Which solvable potential comes closest to a Cornell potential with a softened coupling for bottom–charm mesons?

In the continuum in three dimensions, H = −0.4∇² + V(r), in GeV and GeV⁻¹, for a reduced mass of 1.25, with V(r) = −0.6(1 − e^(−r))/r + 0.16r. With n radial nodes, bound the levels (n = 0, ℓ = 3), (n = 1, ℓ = 2), (n = 2, ℓ = 1) and (n = 0, ℓ = 4) by pointwise comparison with solvable potentials. Errors, in brackets, are relative to the kinetic energy.

Bounds are rounded outwards (lower ones down, upper ones up). Errors and the gap come from the printed numbers.

Let U be V plus the centrifugal term. If U − W ≥ c everywhere, min–max puts each level above c plus W's level, and U − W ≤ c puts it below. Each c is proved in interval arithmetic, for rounded parameters. Only some of the forms tried are listed. On each side the last is the best, leaving aside any that barely improves on a simpler one. Errors are measured from the middle of the node count's interval.

For n = 0, ℓ = 3, U = −0.6(1 − e^(−r))/r + 0.16r + 4.8/r², and a validated node count gives 0.95564 < E < 0.95565, with a kinetic energy near 0.411.
- The Coulomb form, W = 0.4[s(s − 1)/r² − b/r], has the level 0.4[−b²/(2n + 2s)²]. With s = 4 and b = 7.97: W = 4.8/r² − 3.188/r and U − W ≥ 1.2895, tightest at r ≈ 4.1. Adding 0.4[−(7.97/8)²] ≈ −0.3970 gives E ≥ 0.892 (15%).
- The Pöschl–Teller form, W = 0.4[α²s(s − 1)/sinh²(αr) − α²b(b + 1) sech²(αr)], has the level 0.4[−α²(b − s − 2n)²] if b > s + 2n. With α = 0.14, s = 3.68 and b = 13.7: W = 0.077321216/sinh²(0.14r) − 1.5788976 sech²(0.14r) and U − W ≥ 1.73987, tightest at r ≈ 2.9. Adding 0.4[−(0.14·10.02)²] ≈ −0.78714 gives E ≥ 0.9527 (0.72%).
- From below, the search found no gain from moving s away from 4 in the Coulomb form.
- The oscillator form, W = 0.4[s(s − 1)/r² + b²r²], has the level 0.4[b(4n + 2s + 1)]. With s = 4 and b = 0.231: W = 4.8/r² + 0.0213444r² and U − W ≤ 0.1561, tightest at r ≈ 4.4. Adding 0.4[0.231·9] ≈ 0.8316 gives E ≤ 0.988 (7.9%).
- The trigonometric Rosen–Morse form, W = 0.4[s(s − 1)α²/sin²(αr) − bα cot(αr)], has the level 0.4[−b²/(2n + 2s)² + α²(n + s)²] inside a wall at π/α. With α = 0.23, s = 4.95 and b = 8.17: W = 0.4137309/sin²(0.23r) − 0.75164 cot(0.23r) and U − W ≤ 0.7129, tightest at r ≈ 3.0 and 5.2. Adding 0.4[1.1385² − (8.17/9.9)²] ≈ 0.24606 gives E ≤ 0.9590 (0.82%).
- From above, the search found no gain from moving s away from 4 in the oscillator form.
The gap is 1.5%. This is how far the two best curves lie from U:
r | 2.2 | 3.2 | 4.2 | 5.5 | 6.8
probability inside r | 2% | 16% | 48% | 85% | 98%
Pöschl–Teller, below | 0.00968 | 0.00059 | 0.00194 | 0.00083 | 0.01287
trigonometric Rosen–Morse, above | 0.01639 | 0.00019 | 0.00137 | 0.00054 | 0.01787

For n = 1, ℓ = 2, U = −0.6(1 − e^(−r))/r + 0.16r + 2.4/r², and a validated node count gives 1.08220 < E < 1.08221, with a kinetic energy near 0.449.
- Coulomb, with s = 3 and b = 7.93: W = 2.4/r² − 3.172/r and U − W ≥ 1.2856, tightest at r ≈ 4.1. Adding 0.4[−(7.93/8)²] ≈ −0.3930 gives E ≥ 0.892 (42%).
- Pöschl–Teller, with α = 0.14, s = 2.69 and b = 14.2: W = 0.035641424/sinh²(0.14r) − 1.6921856 sech²(0.14r) and U − W ≥ 1.78257, tightest at r ≈ 2.2 and 6.1. Adding 0.4[−(0.14·9.51)²] ≈ −0.70905 gives E ≥ 1.0735 (1.9%).
- Oscillator, with s = 3 and b = 0.211: W = 2.4/r² + 0.0178084r² and U − W ≤ 0.2359, tightest at r ≈ 5.1. Adding 0.4[0.211·11] ≈ 0.9284 gives E ≤ 1.165 (18%).
- Trigonometric Rosen–Morse, with α = 0.24, s = 3.94 and b = 7.25: W = 0.266886144/sin²(0.24r) − 0.696 cot(0.24r) and U − W ≤ 0.7474, tightest at r ≈ 2.2 and 6.1. Adding 0.4[1.1856² − (7.25/9.88)²] ≈ 0.3469 gives E ≤ 1.095 (2.8%).

For n = 2, ℓ = 1, U = −0.6(1 − e^(−r))/r + 0.16r + 0.8/r², and a validated node count gives 1.2097 < E < 1.2098, with a kinetic energy near 0.487.
- Coulomb, with s = 2 and b = 7.96: W = 0.8/r² − 3.184/r and U − W ≥ 1.2886, tightest at r ≈ 4.1. Adding 0.4[−(7.96/8)²] ≈ −0.3960 gives E ≥ 0.892 (65%).
- Pöschl–Teller, with α = 0.15, s = 1.79 and b = 13.6: W = 0.0127269/sinh²(0.15r) − 1.78704 sech²(0.15r) and U − W ≥ 1.7352, tightest at r ≈ 1.4 and 6.7. Adding 0.4[−(0.15·7.81)²] ≈ −0.5490 gives E ≥ 1.186 (4.9%).
- Oscillator, with s = 2 and b = 0.197: W = 0.8/r² + 0.0155236r² and U − W ≤ 0.3028, tightest at r ≈ 5.7. Adding 0.4[0.197·13] ≈ 1.0244 gives E ≤ 1.328 (24%).
- Trigonometric Rosen–Morse, with α = 0.25, s = 2.94 and b = 6.18: W = 0.14259/sin²(0.25r) − 0.618 cot(0.25r) and U − W ≤ 0.792, tightest at r ≈ 1.5 and 6.8. Adding 0.4[1.235² − (6.18/9.88)²] ≈ 0.4536 gives E ≤ 1.246 (7.4%).

For n = 0, ℓ = 4, U = −0.6(1 − e^(−r))/r + 0.16r + 8/r², and a validated node count gives 1.13605 < E < 1.13606, with a kinetic energy near 0.460.
- Coulomb, with s = 5 and b = 10.4: W = 8/r² − 4.16/r and U − W ≥ 1.5105, tightest at r ≈ 4.7. Adding 0.4[−(10.4/10)²] ≈ −0.4326 gives E ≥ 1.077 (13%).
- Pöschl–Teller, with α = 0.11, s = 4.55 and b = 19.4: W = 0.0781781/sinh²(0.11r) − 1.9154784 sech²(0.11r) and U − W ≥ 2.20156, tightest at r ≈ 3.8 and 6.3. Adding 0.4[−(0.11·14.85)²] ≈ −1.06733 gives E ≥ 1.1342 (0.40%).
- Oscillator, with s = 5 and b = 0.21: W = 8/r² + 0.01764r² and U − W ≤ 0.2404, tightest at r ≈ 5.1. Adding 0.4[0.21·11] ≈ 0.9240 gives E ≤ 1.165 (6.3%).
- Trigonometric Rosen–Morse, with α = 0.19, s = 6.33 and b = 11.7: W = 0.487189716/sin²(0.19r) − 0.8892 cot(0.19r) and U − W ≤ 0.90198, tightest at r ≈ 3.8. Adding 0.4[1.2027² − (11.7/12.66)²] ≈ 0.23696 gives E ≤ 1.1390 (0.64%).

By these comparisons, the step from (n = 0, ℓ = 3) up to (n = 1, ℓ = 2) is between 0.114 and 0.143, which proves their order.